A one-dimensional cluster ABCD with contact forces

The real line holds one particle A of mass 1, one particle B of mass 1, one particle C of mass 1 and one particle D of mass 5. H = Σpᵢ²/2mᵢ + Σgᵢⱼδ(xᵢ − xⱼ) over six pairs (ħ = 1), where g(AB) = 0, g(AC) = 1, g(AD) = −3, g(BC) = −2, g(BD) = −2 and g(CD) = −1. Is ABCD stable, and where is the bottom E of its spectrum?

Decimal bounds, including those on the margin of stability, are rounded outwards (lower ones down, upper ones up). Percentages come from the printed bounds.

A pair of reduced mass μ has the cusp exp(−κ|x|), with κ = −μg: κ(AB) = 0 × 1/2 = 0, κ(AC) = −1 × 1/2 = −1/2, κ(AD) = 3 × 5/6 = 5/2, κ(BC) = 2 × 1/2 = 1, κ(BD) = 2 × 5/6 = 5/3 and κ(CD) = 1 × 5/6 = 5/6. So AD is bound at −½ × 5/2 × 3 = −15/4, BC is bound at −½ × 1 × 2 = −1, BD is bound at −½ × 5/3 × 2 = −5/3 and CD is bound at −½ × 5/6 × 1 = −5/12.

Hall–Post: the internal kinetic energy is the sum of the pairs' relative ones with weights (mᵢ + mⱼ)/8, and each weight divides that pair's energy. Dropping the AC repulsion leaves E ≥ −(15/4)/(3/4) − 1/(1/4) − (5/3)/(3/4) − (5/12)/(3/4) = −106/9 ≥ −11.7778.

Barta: E is at least the least Hψ/ψ of any positive ψ. The product ψ of the six cusps cancels every δ, and decays in each gap at the rate a = Σκ of the pairs spanning it. With vᵢ = −∂ᵢ ln ψ/mᵢ, the twelve orderings up to reflection have
ordering | a | v | Hψ/ψ = −Σ½mv² | probability, rounded to sum to 1
ABCD | 2, 14/3, 5 | −2, −8/3, −1/3, 1 | −73/9 | 0.0290
ABDC | 2, 14/3, 4/3 | −2, −8/3, 2/3, 4/3 | −68/9 | 0.1089
ACBD | 2, 13/3, 5 | −2, −7/3, −2/3, 1 | −67/9 | 0.0313
ACDB | 2, 13/3, 8/3 | −2, −7/3, 1/3, 8/3 | −77/9 | 0.0586
ADBC | 2, 2, 4/3 | −2, 0, 2/3, 4/3 | −28/9 | 0.2542
ADCB | 2, 2, 8/3 | −2, 0, −2/3, 8/3 | −52/9 | 0.1271
BACD | 8/3, 14/3, 5 | −8/3, −2, −1/3, 1 | −73/9 | 0.0218
BADC | 8/3, 14/3, 4/3 | −8/3, −2, 2/3, 4/3 | −68/9 | 0.0817
BCAD | 8/3, 2, 5 | −8/3, 2/3, −3, 1 | −97/9 | 0.0508
BDAC | 8/3, 13/3, 4/3 | −8/3, −1/3, 3, 4/3 | −83/9 | 0.0880
CABD | 4/3, 13/3, 5 | −4/3, −3, −2/3, 1 | −73/9 | 0.0469
CBAD | 4/3, 2, 5 | −4/3, −2/3, −3, 1 | −73/9 | 0.1017
The least value, in BCAD, proves E ≥ −97/9 ≥ −10.7778. The probabilities go as 1/Πa, and averaging with their unrounded values gives E ≤ −6830/1023 ≤ −6.6764.

The v need not be a gradient. Squaring ∂ᵢ + mᵢvᵢ proves E ≥ −max Σ½mv² whenever the separation speeds of two neighbours, before and after their exchange, add up to at least −2g: 0 for AB, −2 for AC, 6 for AD, 4 for BC, 4 for BD and 2 for CD. The optimum rounds to this, with v reversed and negated in mirror images.
ordering | v | Σ½mv²
ABCD | −1.83, −2.58, −0.15, 0.91 | 7.08415
ABDC | −2.24, −2.23, 0.59, 1.53 | 7.03595
ACBD | −1.8, −2.33, −0.76, 0.98 | 7.02425
ACDB | −1.78, −2.07, 0.26, 2.52 | 7.07085
ADBC | −2.85, −0.08, 1.1, 2.17 | 7.0367
ADCB | −2.64, 0.05, −0.28, 2.65 | 7.0415
BACD | −2.5, −1.75, −0.54, 0.95 | 7.0583
BADC | −2.28, −2.29, 0.67, 1.18 | 7.0397
BCAD | −2.06, 0.68, −2.53, 0.78 | 7.07445
BDAC | −2.26, −0.3, 2.74, 1.03 | 7.06305
CABD | −1.16, −2.63, −1.07, 0.97 | 7.05595
CBAD | −1.95, −0.69, −2.25, 0.98 | 7.07155
In ADBC, for instance, AD has 2.77 + 3.23 = 6 with DABC, DB has 1.18 + 2.82 = 4 with ABDC and BC has 1.07 + 2.93 = 4 with ADCB. Hence E ≥ −7.08415.

For an upper bound, let the rate in a gap depend freely on the two groups that it separates: a = 2.4 for A–BCD, 2.5 for B–ACD, 1.6 for C–ABD, 4.9 for D–ABC, 4.6 for AB–CD, 4.2 for AC–BD and 2.4 for AD–BC.
ordering | probability, rounded to sum to 1 | v | Σ½mv² | contacts Σga
ABCD | 0.0329 | −2.4, −2.2, −0.3, 0.98 | 7.746 | −9.2 − 4.9 = −14.1
ABDC | 0.1007 | −2.4, −2.2, 0.6, 1.6 | 7.480 | −9.2 − 1.6 = −10.8
ACBD | 0.0360 | −2.4, −1.8, −0.7, 0.98 | 7.146 | 2.4 − 8.4 − 9.8 = −15.8
ACDB | 0.0706 | −2.4, −1.8, 0.34, 2.5 | 7.914 | 2.4 − 4.2 − 5 = −6.8
ADBC | 0.1930 | −2.4, 0, 0.8, 1.6 | 4.480 | −7.2 − 4.8 − 3.2 = −15.2
ADCB | 0.1235 | −2.4, 0, −0.1, 2.5 | 6.010 | −7.2 − 2.4 − 5 = −14.6
BACD | 0.0316 | −2.5, −2.1, −0.3, 0.98 | 7.776 | 4.6 − 4.9 = −0.3
BADC | 0.0967 | −2.5, −2.1, 0.6, 1.6 | 7.510 | −13.8 − 1.6 = −15.4
BCAD | 0.0605 | −2.5, 0.1, −2.5, 0.98 | 8.656 | −5 + 2.4 − 14.7 = −17.3
BDAC | 0.1059 | −2.5, −0.34, 2.6, 1.6 | 8.074 | −5 − 12.6 + 1.6 = −16
CABD | 0.0540 | −1.6, −2.6, −0.7, 0.98 | 7.306 | 1.6 − 9.8 = −8.2
CBAD | 0.0946 | −1.6, −0.8, −2.5, 0.98 | 7.126 | −3.2 − 14.7 = −17.9
The unrounded entries give E ≤ −6.8629, and sums of 3, 8 and 24 such functions give −6.8919, −6.9222 and −6.9336 (0.82 s).

Against E ≤ −6.9336, relative gaps are 70% for Hall–Post, 55% for Barta and 1.7% for the unrounded v, whose bound is −7.0523 (20 ms). Dropping the AC repulsion lowers that to −7.852. Uncertified, the optimum's multipliers (and the trial state) give probability 0.145 (0.176) to ADBC, 0.119 (0.118) to ADCB and 0.127 (0.116) to BDAC, the trial state's three likeliest orderings, while ⟨δ⟩ is 1.05 (1.08) for AB, 0.62 (0.73) for AC, 2.41 (2.40) for AD, 1.28 (1.24) for BC, 1.90 (1.86) for BD and 1.14 (1.20) for CD.

The same bound on the fragments gives thresholds of at least −5.4493 for C + ABD, −19/4 for AD + BC, at least −4.0598 for A + BCD, at least −3.7859 for B + ACD, −5/3 for AC + BD, at least −1.0001 for D + ABC and −5/12 for AB + CD. So ABCD is stable, by at least 1.4843, or about 21% of |E|.